Choosing moments to bound the energy of a C₁₄H₁₄ hydrocarbon with one hexagon in the Hubbard model

The molecule is C₁₄H₁₄, with the SMILES C=CC=CC=Cc1ccccc1C=C. Its 14 carbons, numbered in that order, have one π orbital each, and the 14 bonds are 1–2–…–14 and 7–12. The Hamiltonian is H = −t Σ hᵢⱼ + U Σ nᵢ↑nᵢ↓, where hᵢⱼ = Σσ (c†ᵢσ cⱼσ + h.c.) hops along a bond. Here t = 1 and U = 3, so energies are in units of t.

E₀ is the lowest energy of this finite lattice model with 14 π electrons. Which of nine families of constraints raise a lower bound on it most cheaply?

Bounds are rounded outwards (lower ones down, upper ones up), and in the table of candidates, shares between 1.5% and 2% are rounded down. Unless stated otherwise, gaps and percentages come from the printed numbers.

The Hückel levels are ±2.2595, ±1.8069, ±1.4142 (twice), ±1, ±0.7161 and ±0.3420, so 14 free electrons close a shell below a gap of 0.6840, at a total of −17.91. With the interaction, the best determinant found, which breaks spin symmetry with |n↑ − n↓| up to 0.78, gives E₀ ≤ −8.291, and a matrix-product state of bond dimension 200 gives E₀ ≤ −9.844. Their difference, 1.553, serves as the correlation energy.

A ground state makes the matrix ⟨A†B⟩ positive semidefinite for A, B in any list of operators, and has ⟨A†(Σnᵢ − 14)⟩ = 0, so the least ⟨H⟩ under these conditions is a lower bound. The first list has 1, cᵢσ, nᵢ, nᵢ↑nᵢ↓, cᵢ↑cᵢ↓, the spins Sᵢ and their adjoints. Averaging over spin rotations and particle–hole conjugation leaves 427 unknown moments, and the bound is −17.906, which up to rounding is no better than dropping the interaction. No state has the optimal moments found. They make atom 2 empty, single and double with probabilities p₀ = 0.000, p₁ = 1.000 and p₂ = 0.000, for which Cauchy–Schwarz limits √(⟨h₁₂⟩² + ⟨h₂₃⟩²) to √(8p₁)(√p₀ + √p₂) = 0.00, yet they have √(1.725² + 0.988²) = 1.99.

At atom 7 the equations of motion are
  [c₇↑, H] = −c₆↑ − c₈↑ − c₁₂↑ + 3n₇↓c₇↑,
  [n₇↓c₇↑, H] = 3n₇↓c₇↑ − (n₇↓c₆↑ − S⁻₇c₆↓ + c†₆↓c₇↑c₇↓) − (n₇↓c₈↑ − S⁻₇c₈↓ + c†₈↓c₇↑c₇↓) − (n₇↓c₁₂↑ − S⁻₇c₁₂↓ + c†₁₂↓c₇↑c₇↓).
They suggest some of these nine candidates, each taken together with adjoints, spin-rotated images and i ↔ j:
- Hubbard operators: nᵢ↓cᵢ↑ on the 14 atoms
- bond hops: c†ᵢσ cⱼσ′ on the 14 bonds
- bond pairs: cᵢσ cⱼσ′ on the 14 bonds
- spin-dressed electrons: Sᶻᵢcⱼ↑ + S⁻ᵢcⱼ↓ on the 14 bonds
- charge-dressed electrons: nᵢcⱼ↑ on the 14 bonds
- electron triples: cᵢ↑cᵢ↓cⱼ↑ on the 14 bonds
- distant spin dressings: Sᶻᵢcₖ↑ + S⁻ᵢcₖ↓ on the 16 pairs i, k two bonds apart
- three-site density matrices: ρ ⪰ 0 on the 16 connected triples
- stationarity conditions: ⟨[H, A†B]⟩ = 0, true of any eigenstate, for A and B of the form cᵢ↑ or nᵢ↓cᵢ↑

Each round tries every candidate left. The table gives the share of the remaining gap that it closes, and in brackets the moments that it adds. Of those that close at least 2% and a third of the round's largest share, the best per added moment is kept. A row ends when its family is kept, and too large means over 3500 moments. We stop after six rounds. Figures for sets whose bounds aren't printed use unrounded values.

candidate | round 1 | round 2 | round 3 | round 4 | round 5 | round 6
Hubbard operators | 88% (133)
bond hops | 86% (516) | 4% (516) | 13% (500) | 4% (436) | 1.9% (436) | 6% (436)
bond pairs | 50% (182) | 0% (182) | 0% (166) | 4% (150) | 2% (150) | 1% (150)
spin-dressed electrons | 0% (348) | 54% (502)
charge-dressed electrons | 61% (348) | 20% (502) | 6% (802) | 13% (722) | 12% (722) | too large
electron triples | 0% (212) | 0% (198) | 0% (198) | 0.3% (150) | 0.1% (150) | <0.1% (150)
distant spin dressings | 0% (421) | 28% (613) | 38% (997) | 24% (965) | 21% (965)
three-site density matrices | 77% (590) | 27% (544) | 23% (464)
stationarity conditions | 0% (182) | 0% (128) | 1% (128) | 10% (112)

round | added | moments | largest block | seconds for the kept set | E₀ ≥ | gap/correlation energy
1 | Hubbard operators | 560 | 28 | 0.08 | −10.800 | 62%
2 | spin-dressed electrons | 1062 | 56 | 0.4 | −10.285 | 28%
3 | three-site density matrices | 1526 | 56 | 1.7 | −10.184 | 22%
4 | stationarity conditions | 1638 | 56 | 2.5 | −10.151 | 20%
5 | distant spin dressings | 2603 | 88 | 6.6 | −10.087 | 16%
6 | bond hops | 3039 | 88 | 9.0 | −10.073 | 15%

The spin-dressed electrons work together with the Hubbard operators: they raise the bound by under 0.001 in round 1, but by 0.515 in round 2. Once the Hubbard operators are in, the gain from bond hops falls from 6.901 to 0.039. Leaving one family out of the final set multiplies its gap by 1.93 (Hubbard operators), 1.66 (spin-dressed electrons), 1.12 (three-site density matrices), 1.06 (stationarity conditions), 1.32 (distant spin dressings) and 1.06 (bond hops).

Here are some uncertified moments of the optima found, beside the trial state's. Spin correlations are left out where the energy needn't fix them yet.

moment | round 1 | round 2 | round 6 | trial state
⟨n₁↑n₁↓⟩ | 0.077 | 0.089 | 0.095 | 0.100
⟨n₂↑n₂↓⟩ | 0.124 | 0.128 | 0.128 | 0.130
⟨n₃↑n₃↓⟩ | 0.107 | 0.119 | 0.123 | 0.130
⟨n₄↑n₄↓⟩ | 0.112 | 0.124 | 0.124 | 0.133
⟨n₅↑n₅↓⟩ | 0.114 | 0.125 | 0.123 | 0.135
⟨h₁₂⟩ | 1.347 | 1.371 | 1.402 | 1.442
⟨h₂₃⟩ | 1.029 | 0.947 | 0.868 | 0.825
⟨h₃₄⟩ | 1.151 | 1.222 | 1.265 | 1.323
⟨h₄₅⟩ | 1.080 | 1.001 | 0.925 | 0.868
⟨h₅₆⟩ | 1.167 | 1.231 | 1.257 | 1.345
⟨S₁·S₂⟩ | – | −0.469 | −0.469 | −0.485
⟨S₂·S₃⟩ | – | −0.259 | −0.195 | −0.161
⟨S₃·S₄⟩ | – | −0.392 | −0.399 | −0.397
⟨S₄·S₅⟩ | – | −0.279 | −0.231 | −0.173

The mean occupations per one-electron orbital, each rounded on its own, are:

level | round 1 | round 2 | round 6 | trial state
−2.2595 | 1.949 | 1.924 | 1.908 | 1.920
−1.8069 | 1.924 | 1.896 | 1.887 | 1.888
−1.4142 | 1.883 | 1.874 | 1.867 | 1.867
−1.0000 | 1.800 | 1.823 | 1.815 | 1.827
−0.7161 | 1.691 | 1.749 | 1.761 | 1.788
−0.3420 | 1.415 | 1.573 | 1.595 | 1.683
0.3420 | 0.585 | 0.427 | 0.405 | 0.317
0.7161 | 0.309 | 0.251 | 0.239 | 0.212
1.0000 | 0.200 | 0.178 | 0.185 | 0.173
1.4142 | 0.117 | 0.126 | 0.133 | 0.133
1.8069 | 0.076 | 0.104 | 0.113 | 0.112
2.2595 | 0.051 | 0.076 | 0.092 | 0.080

With the multipliers checked in interval arithmetic, the families kept give −10.073 ≤ E₀ ≤ −9.844. For other values of U, here is the bracket with the first list and Hubbard operators, and the share of it that one more family closes.

U | 1 | 2 | 4 | 8 | 16
E₀ ≤ | −14.676 | −11.992 | −8.183 | −4.637 | −2.410
E₀ ≥ | −14.866 | −12.573 | −9.403 | −6.003 | −3.340
bond hops | 0% | 3% | 4% | 3% | 1%
bond pairs | 0% | 0% | 0% | 0% | 0%
spin-dressed electrons | 53% | 55% | 53% | 53% | 56%
charge-dressed electrons | 22% | 21% | 20% | 19% | 16%
electron triples | 0% | 0% | 0% | 0% | 0%
distant spin dressings | 36% | 32% | 26% | 19% | 10%
three-site density matrices | 15% | 22% | 30% | 42% | 54%
stationarity conditions | 0% | 0% | 0% | 0% | 0%